The low levels of He₄H₃¹⁰⁺ as a piece of the triangular lattice

Nuclei 1–7, of charges 2, 2, 2, 2, 1, 1, 1, are fixed in the xy plane at (0,0), (0,4), (1,1), (1,3), (3,1), (3,3) and (4,2), with x in units of 0.3 and y in units of 0.3√3. An electron in ℝ³, at distances r₁, …, r₇ from them, has H = −½Δ − 2/r₁ − 2/r₂ − 2/r₃ − 2/r₄ − 1/r₅ − 1/r₆ − 1/r₇ in atomic units. Which levels lie below −6.48, and in what order?

Bounds are rounded outwards (lower ones down, upper ones up). Gaps come from the printed bounds.

The point group C₂v makes the sites within {1,2}, {3,4} and {5,6} equivalent. Its 4 symmetry sectors are named here by a function that belongs to each, about the centroid, (s) being the invariant one. The second level of (s) is called 2(s). One s orbital on each of the 7 sites spans 4×(s) and 3×(y), and the 21 p orbitals span 7×(s), 7×(y), 4×(z) and 3×(yz).

The table gives the distances Rᵢⱼ and, from their unrounded values, the potential of the other charges Zⱼ and ⟨H⟩ (rounded up) in each nucleus's own 1s orbital.
site | to 1 | to 2 | to 3 | to 4 | to 5 | to 6 | to 7 | Σ Zⱼ/Rᵢⱼ | 1s energy
1 | 0 | 2.08 | 0.6 | 1.59 | 1.04 | 1.8 | 1.59 | 7.70 | −8.97
3 | 0.6 | 1.59 | 0 | 1.04 | 0.6 | 1.2 | 1.04 | 9.98 | −10.8
5 | 1.04 | 1.8 | 0.6 | 1.2 | 0 | 1.04 | 0.6 | 10.7 | −7.60
7 | 1.59 | 1.59 | 1.04 | 1.04 | 0.6 | 0.6 | 0 | 9.70 | −7.34

By Birman–Schwinger, the levels below −(3.6)²/2 are as many as the eigenvalues above 3.6 of Σ ZᵢPᵢₙ/n, where Zᵢ is site i's charge and Pᵢₙ projects on its shell n of Sturmians (hydrogen orbitals with exponent 3.6) in the inner product of −½Δ + 6.48. Past shell N, replacing 1/n by 0 can only lower that count, and by 1/(N+1) only raise it. The larger count is finite once 11/(N+1) < 3.6, from N = 3 on. Interval arithmetic gives these numbers of levels in each sector, and of states in all:
N | (s) | (y) | (z) | others | states | time
2 | ≥1 | ≥0 | ≥0 | ≥0 | ≥1 | 6 ms
3 | 1–4 | 1–3 | 0–1 | 0–1 | 2–9 | 20 ms
4 | 2–3 | 1–2 | 1 | 0 | 4–6 | 30 ms
6 | 3 | 1–2 | 1 | 0 | 5–6 | 60 ms
8 | 3 | 2 | 1 | 0 | 6 | 0.2 s
So exactly 6 states, not counting spin, lie below −6.48.

Moving the exponent from 3.6 until a count changes encloses each level E.
level | N=4 (0.1 s) | N=8 (0.4 s) | N=11 (2.8 s) | functions | last gap/(−E)
1(s) | [−12.3, −11.2] | [−12.004, −11.930] | [−11.990, −11.963] | 1019 | 0.2%
2(s) | [−9.1, −7.5] | [−8.67, −8.56] | [−8.649, −8.614] | 1019 | 0.4%
3(s) | [−7.67, −5.51] | [−7.19, −7.04] | [−7.156, −7.109] | 1019 | 0.7%
1(y) | [−11.1, −9.0] | [−10.61, −10.47] | [−10.584, −10.535] | 983 | 0.5%
2(y) | [−7.59, −4.85] | [−6.83, −6.63] | [−6.789, −6.728] | 983 | 0.9%
1(z) | [−7.21, −6.56] | [−7.112, −7.093] | [−7.1093, −7.1053] | 785 | 0.06%
Of 11 pairs of levels in different sectors, these columns order 6, 10 and 10. N = 11 proves 1(s) < 1(y) < 2(s) < (3(s), 1(z), overlapping) < 2(y).

The counts are also what Lehmann's method needs. If (H−λ)(H+6.48) is negative on the span of m independent trial functions of a sector, the top m of its counted levels lie above λ. With Ritz's upper bounds, even-tempered s, p, d and f Gaussians of that symmetry give
1(s) in [−11.979924, −11.979867], 2(s) in [−8.636819, −8.636738] and 3(s) in [−7.14076, −7.14051] (396 functions, 24 s);
1(z) in [−7.10940, −7.10842] (167 functions, 13 s).
Taking the better of each pair of bounds, 1(s) < 1(y) < 2(s) < 3(s) < 1(z) < 2(y).

The first excitation, to 1(y), costs between 1.39 and 1.45.

With all lengths times 2, N = 11 gives 1(s) in [−7.180, −7.092], 1(y) in [−6.97, −6.85], 2(s) in [−5.83, −5.70], 3(s) in [−5.23, −5.10], 1(z) in [−4.6050, −4.5955] and 2(y) in [−5.47, −5.23]. So on the way 1(z) crosses 2(y).